Weighted cluster bounds for the spinless model with two repulsions on the chain at n = 1/2

Spinless fermions move on an infinite one-dimensional lattice. The bonds are of two types:
  α: j–(j+1), with t = 1, V = 6
  β (farther pairs): j–(j+2), with t = 0, V = 3
Each site has four bonds.

  H = Σ_bonds [−t T_ij + V q_i q_j],

with T_ij = c†_i c_j + h.c. and q_i = n_i − ½. There are n = 1/2 fermions per site, and e is the ground-state energy per site. How well do clusters of 2 to 14 sites bound e from below?

Bounds are rounded outwards (lower ones down, upper ones up). Unless stated otherwise, gaps and percentages come from the printed numbers.

Single bonds. First write H as a sum of two-site operators h.
  α, 1 per cell: h = −T_12 + 6 q_1 q_2. With N = 0 to 2 fermions the lowest levels are 1.5, −2.5 and 1.5.
  β, 1 per cell: h = 3 q_1 q_2. The levels are 0.75, −0.75 and 0.75.
The minima add, so e ≥ −2.5 − 0.75 = −3.2500.

Upper bounds come from trial states. Uncorrelated sites, filled at random, have energy 0. A Hartree–Fock state with about equal densities on all sites gives e ≤ −1.3023. Matrix-product states of bond dimension 16 and 40 give e ≤ −1.3232 and −1.3234. A gap is the distance from a lower bound to −1.3234, relative to the energy 1.3234 gained over the uncorrelated sites.

Anderson's clusters. Averaging a ground state over the lattice's symmetries keeps its energy and gives equivalent terms equal means. So if a cluster operator h has the same total coefficient, for each type of term, as one cell of H, then e = ⟨h⟩, which is at least the lowest level λ of h over all sectors of particle number. Particle–hole symmetry makes a chemical potential unnecessary. A cluster's means refer to the lowest state of h, or to a mixture if there are several. The table gives the lower bound on e when each total is shared equally, and when the shares are optimized.
row | sites | shape | bonds | largest sector | equal weights | optimized | gap | seconds
(a) | 0 1 2 | triangle | 2α 1β | 3 | −1.4572 | −1.4572 | 10% | <0.1
(b) | 0 1 2 3 | two triangles | 3α 2β | 6 | −1.7372 | −1.4572 | 10% | <0.1
(c) | 0 1 2 3 4 | three triangles | 4α 3β | 10 | −1.4666 | −1.3814 | 4.4% | <0.1
(d) | 0 1 2 3 4 5 | four triangles | 5α 4β | 20 | −1.5521 | −1.3814 | 4.4% | <0.1
(e) | 0 1 2 3 4 5 6 | five triangles | 6α 5β | 35 | −1.4380 | −1.3555 | 2.4% | 0.1
(f) | 0 1 2 3 4 5 6 7 | six triangles | 7α 6β | 70 | −1.4811 | −1.3550 | 2.4% | 0.2
(g) | 0 1 2 3 4 5 6 7 8 | seven triangles | 8α 7β | 126 | −1.4175 | −1.3439 | 1.5% | 0.2
(h) | 0 1 2 3 4 5 6 7 8 9 | eight triangles | 9α 8β | 252 | −1.4436 | −1.3435 | 1.5% | 0.4
(i) | 0 1 2 3 4 5 6 7 8 9 10 11 | ten triangles | 11α 10β | 924 | −1.4204 | −1.3373 | 1.1% | 0.8
(j) | 0 1 2 3 4 5 6 7 8 9 10 11 12 13 | twelve triangles | 13α 12β | 3432 | −1.4048 | −1.3336 | 0.77% | 5
With equal weights (b), (c), (d), (f), (h) and (i) each lose to some smaller cluster. Optimized, (c) with 5 sites beats every equal-weight row.

Number the sites as listed, from 1. Row (b) has bonds α 12 23 34, β 13 24. Its optimized weights round to
  h = −0.21(T_12 + T_34)/2 − 0.79 T_23 + 3.83(q_1 q_2 + q_3 q_4)/2 + 2.17 q_2 q_3 + 3(q_1 q_3 + q_2 q_4)/2.
With 0, 1, 2, … fermions the lowest levels are about 2.25, −1.34, −1.457, −1.34, 2.25. The proved minimum gives e ≥ −1.4572.

Row (c) has bonds α 12 23 34 45, β 13 24 35. Its optimized weights round to
  h = −0.55(T_12 + T_45)/2 − 0.45(T_23 + T_34)/2 + 0.77(q_1 q_2 + q_4 q_5)/2 + 5.23(q_2 q_3 + q_3 q_4)/2 + 1.11(q_1 q_3 + q_3 q_5)/2 + 1.89 q_2 q_4.
The levels are about 2.25, −1.04, −1.381, −1.381, −1.04, 2.25. The proved minimum gives e ≥ −1.3814.

Row (g) has bonds α 12 23 34 45 56 67 78 89, β 13 24 35 46 57 68 79. In its certificate, h is the sum over rows of the coefficient times the average of the operators.
operators | equal share | mean at equal shares (uncertified) | optimized coefficient, rounded
T_ij on α bonds, total −1:
  T_12, T_89 | 1/4 | 0.90 | −0.1
  T_23, T_78 | 1/4 | 0.33 | −0.14
  T_34, T_67 | 1/4 | 0.73 | −0.36
  T_45, T_56 | 1/4 | 0.54 | −0.4
q_i q_j on α bonds, total 6:
  q_1 q_2, q_8 q_9 | 1/4 | −0.22 | 0.46
  q_2 q_3, q_7 q_8 | 1/4 | −0.04 | 1.53
  q_3 q_4, q_6 q_7 | 1/4 | −0.16 | 1.71
  q_4 q_5, q_5 q_6 | 1/4 | −0.10 | 2.3
q_i q_j on β bonds, total 3:
  q_1 q_3, q_7 q_9 | 2/7 | 0.02 | 0.58
  q_2 q_4, q_6 q_8 | 2/7 | −0.02 | 0.88
  q_3 q_5, q_5 q_7 | 2/7 | 0.02 | 0.88
  q_4 q_6 | 1/7 | −0.02 | 0.66
The levels are about 2.25, 0.37, −0.79, −1.26, −1.344, −1.344, −1.26, −0.79, 0.37, 2.25. The proved minimum gives e ≥ −1.3439. Equal weights let ⟨T_12⟩ exceed ⟨T_23⟩ by 0.57, and the optimum brings both to about 0.62.

Reweighting (g) gains 0.0736, or 78% of its gap at equal weights. By the unrounded bounds of separate runs, reweighting only q_i q_j gives 90% of that gain and only T_ij gives 66%.

The gap 0.0205 of (g) splits among the terms of H by the difference of their uncertified means:
term | coefficient per site | mean in the bound | in the best trial state | part of the gap
T_ij on α bonds | −1 | 0.61763 | 0.60215 | 0.0155
q_i q_j on α bonds | 6 | −0.12815 | −0.12783 | 0.0019
q_i q_j on β bonds | 3 | 0.01424 | 0.01524 | 0.0030
These approximate parts add up to 0.0204.

Result: −1.3336 ≤ e ≤ −1.3234, a gap of 0.77%. The lower bound comes from row (j), by a separate certificate that is not shown. The best mean-field energy found, −1.3023, is too high by 0.0211 to 0.0313.